The mixture A₂BC in a one-dimensional trap, with contact forces

Two bosons A of mass 3, one particle B of mass 2 and one particle C of mass 4 move in ℝ, each with p²/2m + ½mx² (ħ = ω = 1). A pair at distance r has V = δ(r) for AA, V = δ(r) for AB, V = 2δ(r) for AC and V = 0.5δ(r) for BC. E is the ground-state energy.

Bounds, including those on the pairs' levels, are rounded outwards (lower ones down, upper ones up). The gap and its percentage come from the printed numbers.

The total mass is 6 + 2 + 4 = 12. Post's identity makes H − 1/2 a sum of pair terms ½wp² + ½kr² + V, with k = mm′/12 and w = (m + m′)²/(12mm′). For gδ(r) the lowest level is η√(wk), where 2Γ(¾ − η/2)/Γ(¼ − η/2) = −γ and γ = g/(w³k)^¼.
pair | number | k | w | √(wk) | γ | η | level ≥
AA | 1 | 3/4 | 1/3 | 0.5000 | 2.4495 | 1.1381 | 0.5690
AB | 2 | 1/2 | 25/72 | 0.4167 | 2.629 | 1.1562 | 0.4817
AC | 2 | 1 | 49/144 | 0.5833 | 4.489 | 1.2762 | 0.7444
BC | 1 | 2/3 | 3/8 | 0.5000 | 1.1547 | 0.9313 | 0.4656
So E ≥ 0.5 + 0.5690 + 2 × 0.4817 + 2 × 0.7444 + 0.4656 = 3.9868.

The internal kinetic energy of A₂ can be reshared, since any normalized mix of pᵢ − P/N, pⱼ − P′/N′ and two species' relative momentum is conjugate to r, with P and P′ their total momenta. A share s from N bosons of total mass M gives like pairs w = 4s/M, and n unlike pairs √w = Σ√(s(N − 1)²/Mn) + √((M + M′)²/12MM′n). A gives 0.43 (was 1/2) to AA, 0.14 (was 1/6) to AB and 0.43 (was 1/3) to AC (20 ms to optimize).
pair | w, rounded down | √(wk) | γ | η | level ≥
AA | 0.43 × 2/3 ≥ 0.28666 | 0.4637 | 2.743 | 1.1669 | 0.5410
AB | [√(0.14 × 1/12) + √(2/9)]² ≥ 0.33572 | 0.4097 | 2.696 | 1.1626 | 0.4763
AC | [√(0.43 × 1/12) + √(25/144)]² ≥ 0.36719 | 0.6060 | 4.240 | 1.2650 | 0.7665
BC | 3/8 ≥ 0.37500 | 0.5000 | 1.1547 | 0.9313 | 0.4656
Now E ≥ 0.5 + 0.5410 + 2 × 0.4763 + 2 × 0.7665 + 0.4656 = 3.9922.

From above take exp(−½Σar²), with a = 0.4 for AA, 0.2 for AB, 0.25 for AC and 0.5 for BC. A pair has ⟨r²⟩ = (1/2)R and ⟨δ⟩ = 1/√(πR), where R is its resistance in a network of conductances a. Modes within A have stiffness 2 × 0.4 + 1 × 0.2 + 1 × 0.25 = 1.25. Energies are rounded up.
pair | R | (1/4)a(1/m + 1/m′) | (1/4)kR | ⟨V⟩ | all such pairs
AA | 2/1.25 ≈ 1.600 | 0.0667 | 0.3000 | 0.4461 | 0.8128
AB | (1/2)/1.25 + 1/0.6500 ≈ 1.9385 | 0.0417 | 0.2424 | 0.4053 | 1.3788
AC | (1/2)/1.25 + 1/0.72222 ≈ 1.7846 | 0.0365 | 0.4462 | 0.8447 | 2.6548
BC | 1/0.72222 ≈ 1.3846 | 0.0938 | 0.2308 | 0.2398 | 0.5644
With the centre of mass, E ≤ 5.9108.

So 3.9922 ≤ E ≤ 5.9108. The gap 1.9186 is 60% of the trial state's Σ|⟨V⟩| = 3.19, and resharing gained little. Gaussians of the unrounded widths overshoot the reshared levels by totals of 0.2499 for AA, 0.4294 for AB, 1.1517 for AC and 0.0727 for BC, leaving 0.0149 for the trial state's extra kinetic energy and rounding.

Changing only AB gives:
V for AB | A's share to AB | Post | reshared | upper
−δ(r) | 0.74 | 0.172 | 0.803 | 3.707
0.5δ(r) | 0.08 | 3.829 | 3.841 | 5.483
2δ(r) | 0.21 | 4.110 | 4.117 | 6.651